Effective mass along ∇x from the ground state's density, in a tetragonal lattice with space group P4₂/nmc

In the infinite continuum, H = −∇² + (∇²√ρ)/√ρ has ground state √ρ, where

ρ = 1 − 0.2 C₁ + 0.3 C₂
C₁ = sin x sin z − sin y sin z
C₂ = cos 2x cos z − cos 2y cos z

The coordinates are the phases of the reciprocal basis vectors, in which ∇² = ∂x² + ∂y² + 1.5∂z². For small k along ∇x the lowest band is φ|k|². Bound φ = m/m*, which is also a mean-field condensate's superfluid fraction at this density.

Bounds are rounded outwards (lower ones down, upper ones up). Percentages come from the printed numbers.

For periodic u, the state √ρ exp(iκ(x + u)) has energy κ²J, where J = ⟨ρ|∇(x + u)|²⟩ is a mean over the cell. The best u is exact to order κ², so φ = min J. Subdividing the cell proves 0.36 ≤ ρ ≤ 1.64, so φ ≥ 0.36. By Cauchy–Schwarz, any conserved current also gives a lower bound. A uniform one gives φ ≥ 1/⟨1/ρ⟩ ≥ 0.92, and straight streamlines (Leggett) the mean of each line's harmonic mean, φ ≥ 0.96. At fixed x, ρ averages to 1, so no u(x) improves on φ ≤ 1.

Any u has a residual r = ∇·ρ∇(x + u), and correcting it would lower J by exactly ⟨r (−∇·ρ∇)⁻¹ r⟩. Replacing ρ there by its extremes puts the minimum between J − R/0.36 and J − R/1.64, where R = ⟨r (−∇²)⁻¹ r⟩. These 14 waves are needed, with −∇²f = tf:

wave | t | mean square
f₁ = cos x sin z | 2.5 | 1/4
f₂ = sin 2x cos z | 5.5 | 1/4
f₃ = cos x sin y | 2 | 1/4
f₄ = sin 2x | 4 | 1/2
f₅ = cos x sin 2z | 7 | 1/4
f₆ = sin 2x cos 2y | 8 | 1/4
f₇ = cos x sin y cos 2z | 8 | 1/8
f₈ = sin 2x cos 2z | 10 | 1/4
f₉ = sin 2x sin y sin 2z | 11 | 1/8
f₁₀ = cos x cos 2y sin 2z | 11 | 1/8
f₁₁ = sin 2x cos 2y cos 2z | 14 | 1/8
f₁₂ = cos 3x sin 2z | 15 | 1/4
f₁₃ = sin 4x | 16 | 1/2
f₁₄ = sin 4x cos 2z | 22 | 1/4

∇x·∇C₁ = f₁ and ∇x·∇C₂ = −2 f₂. So u = 0 has r = −0.2 f₁ − 0.6 f₂ and R = 0.2²×(1/4)/2.5 + 0.6²×(1/4)/5.5 ≈ 0.020364, giving 0.943 ≤ φ ≤ 0.988, which gains nothing from below. Next vary u in f₁ and f₂.

−∇·(C₁∇f₁) = −(1/2) f₃ + (1/2) f₄ + 2 f₇ − (5/4) f₈
−∇·(C₂∇f₁) = (1/2) f₅ − 2 f₁₀ + (3/2) f₁₂
−∇·(C₁∇f₂) = (5/4) f₅ − (7/2) f₉ − (9/4) f₁₂
−∇·(C₂∇f₂) = −2 f₆ − (7/2) f₁₁ + 2 f₁₃ + (11/4) f₁₄

With coefficients c₁ and c₂, J = 1 + 0.1 c₁ + 0.3 c₂ + 0.625 c₁² + 1.375 c₂². Near its minimum, u = −0.08 f₁ − 0.11 f₂ has J ≈ 0.97964 and
r = 0.005 f₂ + 0.008 f₃ − 0.008 f₄ − 0.0155 f₅ − 0.066 f₆ − 0.032 f₇ + 0.02 f₈ + 0.077 f₉ − 0.048 f₁₀ − 0.1155 f₁₁ + 0.0855 f₁₂ + 0.066 f₁₃ + 0.09075 f₁₄.
Then R ≈ 0.000752 (its largest parts being 18% from f₁₃, 18% from f₆ and 16% from f₁₂), so 0.9775 ≤ φ ≤ 0.9792. The best u has the symmetry of ∇x·∇ρ, and all such waves up to a cutoff give:

symmetrized waves in u | J ≤ | φ ≥ | φ ≤ | width/(1 − φ) | time
5 with t ≤ 5.5 | 0.9797 | 0.9776 | 0.9792 | 7.5% | 1 ms
11 with t ≤ 9.5 | 0.9795 | 0.9778 | 0.9792 | 6.6% | 1 ms
25 with t ≤ 15.5 | 0.97911 | 0.97837 | 0.97895 | 2.7% | 1 ms
56 with t ≤ 26 | 0.978830 | 0.978767 | 0.978816 | 0.23% | 2 ms
125 with t ≤ 43 | 0.9788051 | 0.9787990 | 0.9788038 | 0.023% | 7 ms
279 with t ≤ 74.5 | 0.97880240 | 0.97880218 | 0.97880235 | 0.00080% | 11 ms

So 1.02165672 ≤ m*/m ≤ 1.02165690. Second order in ρ − 1 gives 1 − 0.020364, which is provably too high, by about 3.9% of 1 − φ. Along ∇z, φ lies in [0.9745, 0.9746], so that direction is heavier.

Changing the modulation gives:

ρ | second order | certified φ
1 − 0.1 C₁ + 0.15 C₂ | 0.9949 | [0.9948, 0.9949]
1 + 0.3 C₂ | 0.9836 | [0.9831, 0.9832]
1 − 0.2 C₁ | 0.9960 | [0.9959, 0.9960]